Bounds from closed walks for the Hubbard model on the rectangular lattice at n = 1

Spin-½ electrons move on an infinite two-dimensional lattice. The bond vectors, in the lattice basis, are of two types:
  α (chains): (1,0), with t = 1
  β (between chains): (0,1), with t = 0.7
Each site has four bonds.

  H = −Σ_bonds t T_ij + Σ_sites U d_i,

with T_ij = Σ_σ (c†_iσ c_jσ + h.c.), n_i = n_i↑ + n_i↓ and d_i = n_i↑ n_i↓. Here U = 8. There is n = 1 electron per site, and e is the ground-state energy per site. What do closed walks prove about e and ⟨d⟩?

Bounds are rounded outwards (lower ones down, upper ones up). Gaps come from the printed bounds, as does the percentage after “at least”, which is rounded down.

The Langer–Mattis bound. The lattice is bipartite, so averaging over particle–hole conjugation makes every ⟨n_iσ⟩ = ½. Then b_iσ = (2n_i,−σ − 1)c_iσ has {b, b†} = 1 and ⟨{c, b†}⟩ = 0, so c and b obey Pauli's principle as two orbitals would. Since d = (c†b + b†c)/4 + n_σ/2, H is quadratic in them apart from U/4 per site, and a level ε of the hopping matrix gives the block [[ε, 1], [1, 0]] for each spin. Filling the negative levels gives
  e ≥ 2 − avg √(ε² + 4),
where avg is the mean over that matrix's spectrum. The Fermi sea in a staggered magnetic field ±Δ has ⟨d_i⟩ = ¼ − m_i², m_i being its staggered shift of ⟨n_i↑⟩. With |U|m² ≥ 2Δm − Δ²/|U|,
  e ≤ 2 + Δ²/8 − avg √(ε² + Δ²).

The band is ε = −2 cos k₁ − 1.4 cos k₂. Let w count the walks of j steps to each site, weighted by the product of their t. Then Σw², averaged over the start, is M_2j = avg ε^2j.
  From the origin, by j:
    1: 1 on (−1,0), (1,0); 0.7 on (0,−1), (0,1). Σw² = 2.98.
    2: 2.98 on (0,0); 1.4 on (−1,−1), (−1,1), (1,−1), (1,1); 1 on (−2,0), (2,0); 0.49 on (0,−2), (0,2). Σw² = 19.2006.
    3: 5.94 on (−1,0), (1,0); 5.229 on (0,−1), (0,1); 2.1 on (−2,−1), (−2,1), (2,−1), (2,1); 1.47 on (−1,−2), (−1,2), (1,−2), (1,2); 1 on (−3,0), (3,0); 0.343 on (0,−3), (0,3). Σw² = 153.77098.
    4: 19.2006 on (0,0); 12.516 on 4 sites; 9.88 on (−2,0), (2,0); 6.8404 on (0,−2), (0,2); 2.94 on 4 sites; 2.8 on 4 sites; 1.372 on 4 sites; 1 on (−4,0), (4,0); 0.2401 on (0,−4), (0,4). Σw² ≈ 1359.7.
    5: 46.603 on (−1,0), (1,0); 43.2607 on (0,−1), (0,1); 24.29 on 4 sites; 19.502 on 4 sites; 14.8 on (−3,0), (3,0); 7.70035 on (0,−3), (0,3); 4.9 on 4 sites; 3.5 on 4 sites; 3.43 on 4 sites; 1.2005 on 4 sites; 1 on (−5,0), (5,0); 0.16807 on (0,−5), (0,5). Σw² ≈ 12725.
Carried on to j = 6, this gives M_2 = 2.98, M_4 = 19.2006, M_6 = 153.77098, M_8 ≈ 1359.7, M_10 ≈ 12725 and M_12 ≈ 123560. Numbers marked ≈ are rounded from exact fractions, which the later steps use.

In x = ε², the square root has negative even derivatives and positive odd ones. So Gauss's quadrature overestimates its mean, and Radau's, with an extra node at x = 0, underestimates it.
  One Gauss node, at M_2: e ≥ 2 − √(2.98 + 4) ≥ −0.6420.
  One Radau node, at M_4/M_2 ≈ 6.4432 with weight M_2²/M_4 ≈ 0.46251, and Δ = 3.7: 2 + 1.71125 − (0.53749) × 3.7 − (0.46251)√(6.4432 + 13.69) gives e ≤ −0.3527.
More nodes are zeros of the orthogonal polynomials P_(j+1) = εP_j − a_j P_(j−1), with a_j = 2.98, 51601/14900, ≈2.9126, ≈2.9164, ≈2.9981, ≈2.8132. An equation with ≈ has rounded coefficients, and the nodes solve the exact one. Each sum is of weight × square root, and its bound is certified from unrounded values.
  Gauss, to M_6: x² − 9.3557x + 8.6795 ≈ 0 at 1.04428 and 8.31146; 0.73364 × 2.24595 + 0.26636 × 3.50877 ≈ 2.58231, so e ≥ −0.5824.
  Radau, to M_8, Δ = 3.7: x² − 12.272x + 27.471 ≈ 0 at 2.94532 and 9.32687; 0.36767 × 3.70000 + 0.45720 × 4.07864 + 0.17513 × 4.79759 ≈ 4.06534, so e ≤ −0.3540.
  Gauss, to M_10: x³ − 15.27x² + 55.52x − 26.022 ≈ 0 at 0.54846, 4.76528 and 9.95655; 0.57409 × 2.13271 + 0.30349 × 2.96062 + 0.12242 × 3.73585 ≈ 2.58023, so e ≥ −0.5803.
  Radau, to M_12, Δ = 3.7: x³ − 18.083x² + 90.044x − 103.3 ≈ 0 at 1.636298, 6.103251 and 10.343936; 0.275052 × 3.700000 + 0.410194 × 3.914882 + 0.223312 × 4.448961 + 0.091442 × 4.902442 ≈ 4.065349, so e ≤ −0.3540.
Walks of 16, 24 or 32 steps give −0.5802 ≤ e ≤ −0.3540, in <0.1 s. By Radau's rule the lower formula is at most −0.5801.

Anderson's bound instead spreads one cell of H − μN over equivalent terms of an operator h on the sites 01 02 10 11 12 21, numbered from 1, and takes its lowest level over all particle numbers. Sites are named by position, so 10 is the site at (1,0). The best weights, at μ = 4, round to
  h = −0.51 T_14 − 0.06 T_25 − 0.43 T_46 − 0.08 T_12 − 0.27 T_34 − 0.35 T_45 + 0.9 d_1 + 0.23 d_2 − 0.03 d_3 + 6.17 d_4 + 0.3 d_5 + 0.43 d_6 − 0.45 n_1 − 0.12 n_2 + 0.02 n_3 − 3.09 n_4 − 0.15 n_5 − 0.21 n_6.
With 0, 1, 2, … electrons the lowest levels are about 0.00, −3.30, −4.08, −4.32, −4.49, −4.602, −4.599, −4.592, −4.48, −4.32, −4.07, −3.29, 0.00. The proved minimum gives e ≥ −4.6019 + 4 = −0.6019. A separate certificate, not shown, has less rounded coefficients, and its own minimum over all particle numbers gives −0.5988.
Below, U varies, and the best bounds' gap is relative to |upper bound|.
U | Langer–Mattis | cluster | upper bound | gap
2 | −1.0708 | −1.2973 | −0.9482 | 13%
4 | −0.8456 | −0.9871 | −0.6289 | 34%
8 | −0.5802 | −0.5988 | −0.3540 | 64%
16 | −0.3421 | −0.2923 | −0.1837 | 59%
32 | −0.1819 | −0.1349 | −0.0928 | 45%
The cluster is better at U = 16 and 32. At large U the two formulas tend to −5.96/|U| and −2.98/|U|.

At U = 8, a matrix-product state of bond dimension 120 on independent strips improves the upper bound to −0.3775, so at least 10% of the gap between the two 32-step bounds lies on the upper side. Thus −0.5802 ≤ e ≤ −0.3775. The lower bound comes from walks of 32 steps, by a separate certificate that is not shown. Since e is concave in U with slope ⟨d⟩, the chord to U = 16 gives ⟨d⟩ ≥ (−0.2923 + 0.3775)/8 ≥ 0.010, and that to U = 2 gives ⟨d⟩ ≤ (−0.3775 + 1.0708)/6 ≤ 0.116. Uncertified, the lower formula's slope is 0.048, and the best trial state has 0.039.